Effective mass along ∇z from the ground state's density, in a hexagonal lattice with space group P6₃cm

In the infinite continuum, H = −∇² + (∇²√ρ)/√ρ has ground state √ρ, where

ρ = 1 + 0.2 C₁ + 0.3 C₂
C₁ = [sin(2x − y) − sin(x − 2y) − sin(x + y)] cos z
C₂ = [cos x + cos y + cos(x − y)] sin 2z

The coordinates are the phases of the reciprocal basis vectors, in which ∇² = ∂x² + ∂x∂y + ∂y² + 1.5∂z². For small k along ∇z the lowest band is φ|k|². Bound φ = m/m*, which is also a mean-field condensate's superfluid fraction at this density.

Bounds and percentage ranges are rounded outwards (lower limits down, upper ones up). Percentages come from the printed numbers.

For periodic u, the state √ρ exp(iκ(z + u)) has energy κ²J, where J = ⟨ρ|∇(z + u)|²⟩ is a mean over the cell. The best u is exact to order κ², so φ = min J/1.5. Subdividing the cell proves 0.09 ≤ ρ ≤ 1.91, so φ ≥ 0.09. By Cauchy–Schwarz, any conserved current also gives a lower bound. A uniform one gives φ ≥ 1/⟨1/ρ⟩ ≥ 0.87, and straight streamlines (Leggett) the mean of each line's harmonic mean, φ ≥ 0.88. At fixed z, ρ averages to 1, so no u(z) improves on φ ≤ 1.

Any u has a residual r = ∇·ρ∇(z + u), and correcting it would lower J by exactly ⟨r (−∇·ρ∇)⁻¹ r⟩. Replacing ρ there by its extremes puts the minimum between J − R/0.09 and J − R/1.91, where R = ⟨r (−∇²)⁻¹ r⟩. These twelve waves are needed, with −∇²f = tf:

wave | t | mean square
f₁ = [sin(2x − y) − sin(x − 2y) − sin(x + y)] sin z | 4.5 | 3/4
f₂ = [cos x + cos y + cos(x − y)] cos 2z | 7 | 3/4
f₃ = sin 2z | 6 | 1/2
f₄ = [sin(3x − 2y) + sin(3x − y) − sin(2x − 3y) − sin(2x + y) − sin(x − 3y) − sin(x + 2y)] cos z | 8.5 | 3/2
f₅ = [cos(2x − y) + cos(x − 2y) + cos(x + y)] sin 2z | 9 | 3/4
f₆ = [cos 3x + cos 3y + cos(3x − 3y)] sin 2z | 15 | 3/4
f₇ = [cos(4x − 2y) + cos(2x − 4y) + cos(2x + 2y)] sin 2z | 18 | 3/4
f₈ = [sin(3x − 2y) + sin(3x − y) − sin(2x − 3y) − sin(2x + y) − sin(x − 3y) − sin(x + 2y)] cos 3z | 20.5 | 3/2
f₉ = sin 4z | 24 | 1/2
f₁₀ = [cos x + cos y + cos(x − y)] sin 4z | 25 | 3/4
f₁₁ = [cos(2x − y) + cos(x − 2y) + cos(x + y)] sin 4z | 27 | 3/4
f₁₂ = [cos 2x + cos 2y + cos(2x − 2y)] sin 4z | 28 | 3/4

∇z·∇C₁ = −1.5 f₁ and ∇z·∇C₂ = 3 f₂. So u = 0 has r = −0.3 f₁ + 0.9 f₂ and R = 0.3²×(3/4)/4.5 + 0.9²×(3/4)/7 ≈ 0.10179, giving 0.246 ≤ φ ≤ 0.965, which gains nothing from below. Next vary u in f₁ and f₂.

−∇·(C₁∇f₁) = (9/4) f₃ − (9/4) f₅ + (15/4) f₆ − (9/4) f₇
−∇·(C₂∇f₁) = (3/4) f₄ − (9/4) f₈
−∇·(C₁∇f₂) = (11/8) f₄ + (23/8) f₈
−∇·(C₂∇f₂) = 9 f₉ + (25/4) f₁₀ + (27/4) f₁₁ + (7/2) f₁₂

With coefficients c₁ and c₂, J = 1.5 + 0.45 c₁ − 1.35 c₂ + 3.375 c₁² + 5.25 c₂². Near its minimum, u = −0.07 f₁ + 0.13 f₂ has J ≈ 1.3983 and
r = 0.015 f₁ − 0.01 f₂ + 0.0315 f₃ − 0.02 f₄ − 0.0315 f₅ + 0.0525 f₆ − 0.0315 f₇ − 0.122 f₈ − 0.351 f₉ − 0.24375 f₁₀ − 0.26325 f₁₁ − 0.1365 f₁₂.
Then R ≈ 0.00833 (its largest parts being 31% from f₉, 23% from f₁₁ and 21% from f₁₀), so 0.870 ≤ φ ≤ 0.930. The best u has the symmetry of ∇z·∇ρ, and all such waves up to a cutoff give:

symmetrized waves in u | J/1.5 ≤ | φ ≥ | φ ≤ | width/(1 − φ) | time
10 with t ≤ 7 | 0.933 | 0.872 | 0.930 | 77% | 1 ms
25 with t ≤ 14.5 | 0.932 | 0.873 | 0.930 | 76% | 9 ms
60 with t ≤ 27 | 0.927 | 0.914 | 0.926 | 16% | 2 ms
139 with t ≤ 50.5 | 0.9260 | 0.9175 | 0.9256 | 11% | 8 ms
307 with t ≤ 88 | 0.9251 | 0.9230 | 0.9250 | 2.7% | 16 ms
531 with t ≤ 128.5 | 0.92483 | 0.92427 | 0.92481 | 0.72% | 39 ms

So 1.08130 ≤ m*/m ≤ 1.08194. The table's percentages take 1 − φ as 0.07519. Second order in ρ − 1 gives 1 − 0.10179/1.5, which is provably too high, by 9.7% to 11% of 1 − φ. Along ∇x, φ lies in [0.9842, 0.9845], so that direction is lighter.

Changing the modulation gives:

ρ | second order | certified φ
1 + 0.1 C₁ + 0.15 C₂ | 0.9830 | [0.9826, 0.9827]
1 + 0.3 C₂ | 0.9421 | [0.9355, 0.9361]
1 + 0.2 C₁ | 0.9900 | [0.9897, 0.9898]